A strict-correlation bound on the ground state of four electrons hopping on 9 sites of a body-centred cubic lattice

A finite lattice model has four spin-½ electrons, at most two per site. With coordinates in units of 1/√3, the sites are A (0,2,0), B (1,1,1), C (1,3,1), D (2,0,2), E (1,1,3), F (2,0,4), G (0,2,4), H (2,2,4), J (3,1,5). The Coulomb pair energy 36/r is rounded to w = 36, 31, 22, 19, 18, 16, 14, 14, 13, 11 at squared distances r² = 1, 4/3, 8/3, 11/3, 4, 16/3, 19/3, 20/3, 8, 35/3. A pair on one site has w = 110. A trap 2r² around E gives the rounded site energies v = A 7, B 3, C 5, D 2, E 0, F 2, G 2, H 2, J 5. With n_i counting the particles on site i, the Hamiltonian is Ĥ = T + Σ v_i n_i + W, where W is the total repulsion and T hops with amplitude −t = −2 along the bonds AB, AC, BD, DE, EF, EG, EH, FJ, HJ. E₀ is its lowest eigenvalue.

Bounds are rounded outwards (lower ones down, upper ones up). Gaps come from the printed numbers.

The pair energies are
    A   B   C   D   E   F   G   H   J
A 110  36  36  18  19  13  16  14  11
B     110  31  36  31  19  19  19  14
C         110  19  22  14  19  19  13
D             110  36  31  18  22  19
E                 110  36  36  36  22
F                     110  22  31  36
G                         110  31  19
H                             110  36
J                                 110

Upper bounds. Without hopping, the best configuration (list of occupied sites) is ADGJ, with repulsion 18 + 16 + 11 + 18 + 19 + 19 = 101 and site energy 16, so E₀ ≤ 117. A trial vector from diagonalizing 1296 states of least |S_z| gives E₀ ≤ 114.813, with ⟨n⟩ = A 0.85, B 0.03, C 0.14, D 0.97, E 0.02, F 0.02, G 0.99, H 0.02, J 0.96. Gaps are relative to the 2.187 that hopping gains.

Lower bounds. For any potential u, Ĥ = (T + Σ (v_i + u_i) n_i) + (W − Σ u_i n_i). The first part describes free fermions, and is at least the sum of its lowest filled levels, which are rounded down here. The second is classical, and is at least its minimum over the 414 configurations.
1. Take u = 0. The filled levels sum to −2·3.392 + 2·0.194 = −6.396. The classical minimum is 101, at ADGJ. So E₀ ≥ 94.604 (gap 924%).
2. Take u = −v, which leaves bare hopping. The filled levels sum to −2·4.675 − 2·3.187 = −15.724. The classical minimum is 101 + 16 = 117, at ADGJ. So E₀ ≥ 101.276 (gap 619%).
3. Take the mean field of the trial occupations, Σ_{j≠i} w_ij ⟨n_j⟩ + 55⟨n_i⟩, rounded and shifted: u = (8, 15, 0, 20, 24, 12, 19, 14, 14). The filled levels sum to 2·4.603 + 2·12.577 = 34.360. The classical minimum is 101 − 61 = 40, at ADGJ. So E₀ ≥ 74.360 (gap 1850%).
4. Maximize over u, which is Kohn–Sham theory with the strictly correlated functional, and round: u = (0, 12.2, 5.5, 4.4, 22.5, 11.3, 3.8, 12.8, 1.6). The filled levels sum to 2·5.220 + 2·5.560 = 21.560. The classical minimum is 101 − 9.8 = 91.2, at ADGJ (tied with BCEJ, BCFG and BCFH). So E₀ ≥ 112.760 (gap 94%).

Before u is rounded, mixtures of the free ground states and of the classical minima share one density, A 0.86, B 0.14, C 0.14, D 0.86, E 0.05, F 0.08, G 0.89, H 0.06, J 0.92 (uncertified). The gap of 2.053 has two sources: the trial vector lies 1.457 above step 4's sum of levels and 0.596 above its classical minimum. Eight of the vector's likeliest configurations are
configuration | repulsion W | Σu | W − Σu above its minimum | probability
ADGJ | 18 + 16 + 11 + 18 + 19 + 19 = 101 | 9.8 | 0 | 0.791
CDGJ | 19 + 19 + 13 + 18 + 19 + 19 = 107 | 15.3 | 0.5 | 0.131
ADFG | 18 + 13 + 16 + 31 + 18 + 22 = 118 | 19.5 | 7.3 | 0.016
ABGJ | 36 + 16 + 11 + 19 + 14 + 19 = 115 | 17.6 | 6.2 | 0.014
ADGH | 18 + 16 + 14 + 18 + 22 + 31 = 119 | 21 | 6.8 | 0.013
AEGJ | 19 + 16 + 11 + 36 + 22 + 19 = 123 | 27.9 | 3.9 | 0.0077
BDGJ | 36 + 19 + 14 + 18 + 19 + 19 = 125 | 22 | 11.8 | 0.0071
ADEJ | 18 + 19 + 11 + 36 + 19 + 22 = 125 | 28.5 | 5.3 | 0.0066

Changing the hopping, with u optimized anew and each gap relative to that hopping's gain:
t | E₀ ≥, with u = 0 | E₀ ≥, best u | E₀ ≤ | gap
1 | 101.1 | 115.87 | 116.42 | 95%
2 | 94.6 | 112.760 | 114.813 | 94%
8 | 49.5 | 76.44 | 92.58 | 66%
20 | −44.2 | −14.23 | 16.24 | 30%
80 | −515.5 | −481.61 | −438.38 | 7.8%